The anatomy of a DQG certificate for nitrosyl fluoride (FNO) with N–F at 2.1 Å, (14e, 10o)

The model geometry is Cs, with these bond lengths in Å: N–F 1.45; N–O 1.14. Angle: O–N–F 111°. From there N–F is set to 2.1 Å, the pieces moving rigidly. H is the Coulomb Hamiltonian of 14 electrons in the 10 natural orbitals of a ¹A′ CASSCF/cc-pVDZ solution, with 5 inner orbitals (5 a′) kept full. This finite model is defined by its integrals in double precision, and its lower bounds say nothing about the continuum.

Orbitals (Cs labels; main atomic weights):
1 (a′): mainly s; O 2s 80%, N 2s 14%
2 (a′): σ(N–O); N 2s 67%, O 2p 14%
3 (a″): F 2pπ
4 (a′): σ(N–O); O 2p 53%, N 2p 43%
5 (a′): in-plane π(N–O); O 2p 65%, N 2p 32%
6 (a″): π(N–O); O 2p 63%, N 2p 36%
7 (a′): σ(N–F); F 2p 65%, N 2p 21%
8 (a′): σ*(N–F); N 2p 47%, F 2p 33%
9 (a″): π*(N–O); N 2p 61%, O 2p 36%
10 (a′): σ*(N–O); N 2p 38%, O 2p 27%, N 2s 15%

The determinant Φ with occupations |2222222000⟩ lies at −228.5295 hartree. E is H's lowest singlet eigenvalue, in millihartree (mEh) from there, and −E will be called the correlation energy. Which spin and symmetry blocks of the D, Q and G conditions carry the lower bound, and which squares hold its slack?

Energy bounds are rounded outwards (lower ones down, upper ones up). The gaps and percentages that follow come from the printed numbers, except the channels' shares in Φ and Ψ, which are rounded to add up to 100%.

⟨H⟩ is linear in the one- and two-electron density matrices (the moments), so its minimum under conditions that every state obeys is a lower bound, here certified in interval arithmetic. The minimizing moments are called the optimum. With annihilators a, occupations n = a†a and their total N, ⟨B†B⟩ ≥ 0 for any linear combination B of monomials aa (D), a†a† (Q) or a†a (G). The moments are spin-invariant, and obey the sum rules ⟨X(N − 14)⟩ = ⟨XS_z⟩ = 0 for X = 1 or a†a. So the 14 electrons form 28 singlet and 63 triplet pairs, and the 6 holes 6 and 9. The singlet operators are P(p,q) = (a_p↑a_q↓ + a_q↑a_p↓)/√2, P(p,p) = a_p↑a_p↓ and C(p,q) = (a†_p↑a_q↑ + a†_p↓a_q↓)/√2, and the triplets are represented by R(p,q) = a_p↑a_q↑ and M(p,q) = a†_p↑a_q↓. Each condition thus splits into a singlet and a triplet channel, which are matrices with a row for each operator.

Full CI (2,528 ¹A′ functions) gives a state Ψ with the leading weights |2222222000⟩ 0.785, |2222220200⟩ 0.129, |2222202020⟩ 0.017, |2212221110⟩ 0.013, |2222112110⟩ 0.013, |2221212011⟩ 0.0078 and occupations 1.998, 1.991, 1.977, 1.975, 1.971, 1.930, 1.700, 0.330, 0.100, 0.027. Ψ proves E ≤ −242.35 and is numerically exact, so a lower bound's gap to that is its own slack. DQG gives E ≥ −258.81 in 3.5 s, a gap of 16.46 mEh, or 6.8% of the correlation energy.

The multipliers found write H − L = Σ w B†B, with L the bound and w ≥ 0 in mEh, up to the sum rules and the spin average. So in Φ the squares add up to −L = 258.81 mEh. These are the largest, with the leading terms of each normalized B (all such details are uncertified).
block | terms of B that annihilate Φ | its other terms | w | ⟨B†B⟩ in Φ | product
G singlet A′ | 0.71 C(4,10) − 0.38 C(6,9) + 0.28 C(5,8) + … | −0.16 C(9,6) + 0.13 C(2,2) − 0.13 C(1,1) + 0.12 C(8,5) + 0.11 C(3,3) + … | 1879 | 0.054 | 101
G singlet A′ | 0.46 C(7,8) + 0.39 C(10,10) + 0.19 C(4,10) + … | −0.44 C(3,3) + 0.32 C(4,4) − 0.24 C(7,7) + 0.21 C(8,7) + 0.11 C(1,1) + … | 976 | 0.046 | 44.9
Q singlet A′ | 0.62 P†(7,7) − 0.52 P†(7,8) − 0.49 P†(3,3) + … | 0.24 P†(8,8) + … | 540 | 0.058 | 31.3
Q singlet A′ | 0.86 P†(3,3) + 0.34 P†(7,7) − 0.30 P†(7,8) + … | 0.15 P†(8,8) + … | 647 | 0.021 | 13.6
That is 74% of the sum.

In Ψ they add up to the gap, and the bound would be exact if every B annihilated Ψ. These are the largest there.
block | terms of B that annihilate Φ | its other terms | w | ⟨B†B⟩ in Ψ | product
G singlet A′ | 0.71 C(4,10) − 0.38 C(6,9) + 0.28 C(5,8) + … | −0.16 C(9,6) + 0.13 C(2,2) − 0.13 C(1,1) + 0.12 C(8,5) + 0.11 C(3,3) + … | 1879 | 0.00096 | 1.80
G singlet A′ | 0.46 C(7,8) + 0.39 C(10,10) + 0.19 C(4,10) + … | −0.44 C(3,3) + 0.32 C(4,4) − 0.24 C(7,7) + 0.21 C(8,7) + 0.11 C(1,1) + … | 976 | 0.00094 | 0.917
G triplet A′ | 0.77 M(4,10) − 0.40 M(1,10) − 0.27 M(2,2) + … | −0.07 M(10,4) + 0.06 M(9,6) − 0.04 M(8,5) + 0.02 M(10,1) + 0.01 M(10,2) | 837 | 0.00087 | 0.728
G singlet A′ | 0.69 C(1,10) − 0.46 C(6,9) + 0.32 C(5,8) + … | −0.08 C(9,6) + 0.08 C(2,2) + 0.06 C(8,5) + 0.04 C(4,4) − 0.04 C(3,3) + … | 562 | 0.0013 | 0.731
That is 25% of the sum.

Each channel's share of those two sums, over all its squares before rounding, and the bound without it:
channel | rows | in Φ | in Ψ | E ≥ without it | factor on the gap
D singlet | 55 | 1% | 3% | −261.32 | ×1.15
D triplet | 45 | < 1% | < 1% | −258.81 | ×1.00
Q singlet | 55 | 29% | 17% | −334.2 | ×5.58
Q triplet | 45 | 2% | 14% | −282.2 | ×2.42
G singlet | 100 | 64% | 52% | −939 | ×42.3
G triplet | 100 | 4% | 14% | −266.4 | ×1.46

Without the G singlet, the optimum violates G, for example on orbitals 4 [σ(N–O)], 6 [π(N–O)], 9 [π*(N–O)] and 10 [σ*(N–O)]. Take B₁ = a†₉↓a₆↓, B₂ = a†₆↑a₉↑ and B₃ = a†₄↑a₁₀↑.
rounded mean of | Ψ | optimum
B₁†B₁ = n₆↓(1−n₉↓) = n₆↓ − n₆↓n₉↓ | 0.949 | 0.820
B₂†B₂ = (1−n₆↑)n₉↑ = n₉↑ − n₆↑n₉↑ | 0.034 | 0.152
B₃†B₃ = (1−n₄↑)n₁₀↑ = n₁₀↑ − n₄↑n₁₀↑ | 0.012 | 0.142
B₁†B₂ = a†₆↓a₉↓a†₆↑a₉↑ = a†₆↑a†₆↓a₉↓a₉↑ | −0.137 | −0.343
B₁†B₃ = a†₆↓a₉↓a†₄↑a₁₀↑ = −a†₄↑a†₆↓a₁₀↑a₉↓ | 0.054 | 0.338
B₂†B₃ = a†₉↑a₆↑a†₄↑a₁₀↑ = −a†₄↑a†₉↑a₁₀↑a₆↑ | −0.015 | 0.001
For B = B₁ + B₂ − B₃, the last column gives ⟨B†B⟩ = 0.820 + 0.152 + 0.142 − 2×0.343 − 2×0.338 − 2×0.001 = −0.250, against 0.643 in Ψ.

Without the Q singlet, the optimum violates Q, for example on orbital 3 [F 2pπ]. For B = a†₃↑a†₃↓, B†B = (1−n₃↑)(1−n₃↓) = 1 − n₃↑ − n₃↓ + n₃↑n₃↓ has the rounded mean 0.000 in Ψ, but −0.058 in that optimum.

Without the Q triplet, the optimum violates Q, for example on orbitals 3 [F 2pπ] and 7 [σ(N–F)]. For B = a†₃↑a†₇↑, B†B = (1−n₃↑)(1−n₇↑) = 1 − n₃↑ − n₇↑ + n₃↑n₇↑ has the mean 0.007 in Ψ, but −0.016 in that optimum.

Without the G triplet, the optimum violates G, for example on orbital 2 [σ(N–O)]. For B = a†₂↑a₂↓, B†B = (1−n₂↑)n₂↓ = n₂↓ − n₂↑n₂↓ has the mean 0.001 in Ψ, but −0.004 in that optimum.

Without the D singlet, the optimum violates D, for example on orbitals 7 [σ(N–F)], 8 [σ*(N–F)] and 9 [π*(N–O)]. Take B₁ = a₇↓a₇↑, B₂ = a₈↓a₈↑ and B₃ = a₉↓a₉↑.
rounded mean of | Ψ | optimum
B₁†B₁ = n₇↑n₇↓ | 0.8407 | 0.8347
B₂†B₂ = n₈↑n₈↓ | 0.1482 | 0.1535
B₃†B₃ = n₉↑n₉↓ | 0.0261 | 0.0250
B₁†B₂ = a†₇↑a†₇↓a₈↓a₈↑ | −0.3278 | −0.3307
B₁†B₃ = a†₇↑a†₇↓a₉↓a₉↑ | −0.0032 | −0.0088
B₂†B₃ = a†₈↑a†₈↓a₉↓a₉↑ | 0.0035 | −0.0265
For B = B₁ + 3B₂ + 3B₃, the last column gives ⟨B†B⟩ = 0.8347 + 9×0.1535 + 9×0.0250 − 6×0.3307 − 6×0.0088 − 18×0.0265 = −0.0728, against 0.4864 in Ψ.

Dropping a single symmetry block of G gives these lower bounds, and factors on the gap.
symmetry | rows | singlet | triplet
A′ | 58 | −939 (×42.3) | −266.2 (×1.45)
A″ | 42 | −263.7 (×1.30) | −258.88 (×1.00)